Casimir bounds for Mn₉ as a triangle of triangles

All 9 sites are Mn²⁺ (s = 5/2). H = Σ J Sᵢ·Sⱼ over 12 bonds (model values, cm⁻¹):
J = 6 on 1–3, 2–3, 4–6, 5–6, 7–9, 8–9
J = 2 on 1–9, 3–4, 6–7
J = 1 on 1–2, 4–5, 7–8
Bound E₀, the lowest of its 1.0×10⁷ energies, by splitting H into solvable pieces.

Bounds are rounded outwards (lower ones down, upper ones up). Gaps, the slack and its shares come from the printed numbers.

If H is a sum of pieces, E₀ is at least the sum of their lowest eigenvalues. S(A) sums the spins on the sites A, so S(A)² = Σ s(s+1) + 2Σ Sᵢ·Sⱼ. Two such spins of sizes a and b, coupled to c (written a ⊗ b → c), have S(A)·S(B) = [c(c+1) − a(a+1) − b(b+1)]/2. Images are under the 3 symmetries generated by (1 4 7)(2 5 8)(3 6 9).

Minimizing each bond, E₀ ≥ −3×(5/2)×(5/2 + 1) − 6×6×(5/2)×(5/2 + 1) − 3×2×(5/2)×(5/2 + 1) = −393.75. That would need S₁·S(2,3,9) = −3×8.75 = −26.25, below its minimum −21.25.

A star is a site with some of its neighbours. A linear program shares the couplings among stars:
  2 S₃·S(1,2,4) ≥ −2×(5/2)×(15/2 + 1) = −42.5; likewise S₆·S(4,5,7) and S₉·S(1,7,8)
  0.5 S₁·S(2,3) ≥ −0.5×(5/2)×(5 + 1) = −7.5; likewise S₄·S(5,6) and S₇·S(8,9)
  0.5 S₂·S(1,3) ≥ −0.5×(5/2)×(5 + 1) = −7.5; likewise S₅·S(4,6) and S₈·S(7,9)
  3.5 S₃·S(1,2) ≥ −3.5×(5/2)×(5 + 1) = −52.5; likewise S₆·S(4,5) and S₉·S(7,8)
Pairs in several pieces get their full J: 2×0.5 = 1 on 1–2; 3.5 + 2 + 0.5 = 6 on 1–3, 2–3 (and pairs equivalent by symmetry). So E₀ ≥ −3×42.5 − 3×7.5 − 3×7.5 − 3×52.5 = −330. No weights do better: ⟨Sᵢ·Sⱼ⟩ = −7.5 on 1–2, 1–3, 2–3, 4–5, 4–6, 5–6, 7–8, 7–9, 8–9; −6.25 on 1–9, 3–4, 6–7 obeys all such inequalities at this energy. But it makes S(1,2,3)² = 26.25 + 2×(−3×7.5) = −18.75, below its minimum 0.75.

Adding triangles:
  2 S₃·S(1,2,4) ≥ −2×(5/2)×(15/2 + 1) = −42.5; likewise S₆·S(4,5,7) and S₉·S(1,7,8)
  0.5 S(1,2,3)² ≥ 0.5×(1/2)×(3/2) = 0.375; likewise S(4,5,6)² and S(7,8,9)²
  3 S₃·S(1,2) ≥ −3×(5/2)×(5 + 1) = −45; likewise S₆·S(4,5) and S₉·S(7,8)
Pairs in several pieces get their full J: 3 + 2 + 1 = 6 on 1–3, 2–3 (and pairs equivalent by symmetry). Subtract the squares' s(s+1) terms, 4.5×8.75 = 39.375. So E₀ ≥ −3×42.5 + 3×0.375 − 3×45 − 39.375 = −300.75.

S(A)², S(B)² and S(A)·S(B) commute, so mixed pieces are solvable too, bonded or not:
  2 S₃·S(1,2,4) ≥ −2×(5/2)×(15/2 + 1) = −42.5; likewise S₆·S(4,5,7) and S₉·S(1,7,8)
  4 S₃·S(1,2) + 0.5 S(1,2)² is least at 5/2 ⊗ 5 → 5/2: 4×(−15) + 0.5×30 = −45 [3 images]
Pairs in several pieces get their full J: 4 + 2 = 6 on 1–3, 2–3 (and pairs equivalent by symmetry). Subtract the squares' s(s+1) terms, 3×8.75 = 26.25. So E₀ ≥ −3×42.5 − 3×45 − 26.25 = −288.75.

Any state's mean energy bounds E₀ from above. A collinear state with 3, 6, 9 down frustrates 1–2, 4–5, 7–8 and gives −6×37.5 − 3×12.5 + 3×6.25 = −243.75. In a coupled state Sᵢ acts as gᵢS(A) (projection theorem), with g = 1 at first. Joining A to B adds the energy K times the product S(A)·S(B), where K = Σ J gᵢgⱼ over the bonds between them:
  Align S(1,2) to 5: g = 1/2, inner bonds 1×6.25 = 6.25.
  Align S(4,5) to 5: g = 1/2, inner bonds 1×6.25 = 6.25.
  Align S(7,8) to 5: g = 1/2, inner bonds 1×6.25 = 6.25.
  S(4,5) with S₆, 5 ⊗ 5/2 → 5/2: product (8.75 − 30 − 8.75)/2 = −15, K = 2×6×(1/2) = 6, energy −90; g scales by (30 − 15)/8.75 = 12/7 and −5/7.
  S(1,2) with S₃, 5 ⊗ 5/2 → 5/2: product (8.75 − 30 − 8.75)/2 = −15, K = 2×6×(1/2) = 6, energy −90; g scales by (30 − 15)/8.75 = 12/7 and −5/7.
  S(1,2,3) with S(4,5,6), 5/2 ⊗ 5/2 → 5: product (30 − 8.75 − 8.75)/2 = 6.25, K = 2×(−5/7)×(6/7) = −60/49, energy −375/49; g scales by 1/2 and 1/2.
  S(7,8) with S₉, 5 ⊗ 5/2 → 5/2: product (8.75 − 30 − 8.75)/2 = −15, K = 2×6×(1/2) = 6, energy −90; g scales by (30 − 15)/8.75 = 12/7 and −5/7.
  S(1…6) with S(7,8,9), 5 ⊗ 5/2 → 15/2: product (63.75 − 30 − 8.75)/2 = 12.5, K = 2×(−5/7)×(3/7) + 2×(−5/14)×(6/7) = −60/49, energy −750/49.
So E₀ ≤ 3×6.25 − 3×90 − 375/49 − 750/49 < −274.20, with S = 15/2.

method | certified E₀ | relative gap to −281.29
12 bonds | ≥ −393.75 | 40%
+ 27 stars | ≥ −330.00 | 17%
+ 3 triangles | ≥ −300.75 | 6.9%
6 pieces as above | ≥ −288.75 | 2.7%
SDP, ⟨O†O⟩ ≥ 0 for O linear in the spins (12 moments, <0.1 s) | ≥ −341.26 | 21%
SDP, O quadratic (234 moments, 0.2 s) | ≥ −281.55 | 0.092%
collinear | ≤ −243.75 | 13%
coupled | ≤ −274.20 | 2.5%
matrix-product state (80 multiplets kept, S = 15/2, 1 s) | ≤ −281.29 | 0

Uncertified ⟨Sᵢ·Sⱼ⟩, averaged over images, in the matrix-product state (coupled state in brackets): 6.20 (6.25) on 1–2, −7.27 (−7.50) on 1–3, −5.79 (−3.83) on 1–9, −7.46 (−7.50) on 2–3. The last split's slack, −281.29 + 288.75 = 7.46, divides among its pieces by how far their means in that state (from unrounded correlations) exceed their minima:
piece | mean | minimum | share with images
2 S₃·S(1,2,4) | −41.05 | −42.5 | 58%
4 S₃·S(1,2) + 0.5 S(1,2)² | −43.97 | −45 | 41%
Rounding makes the shares total 99%.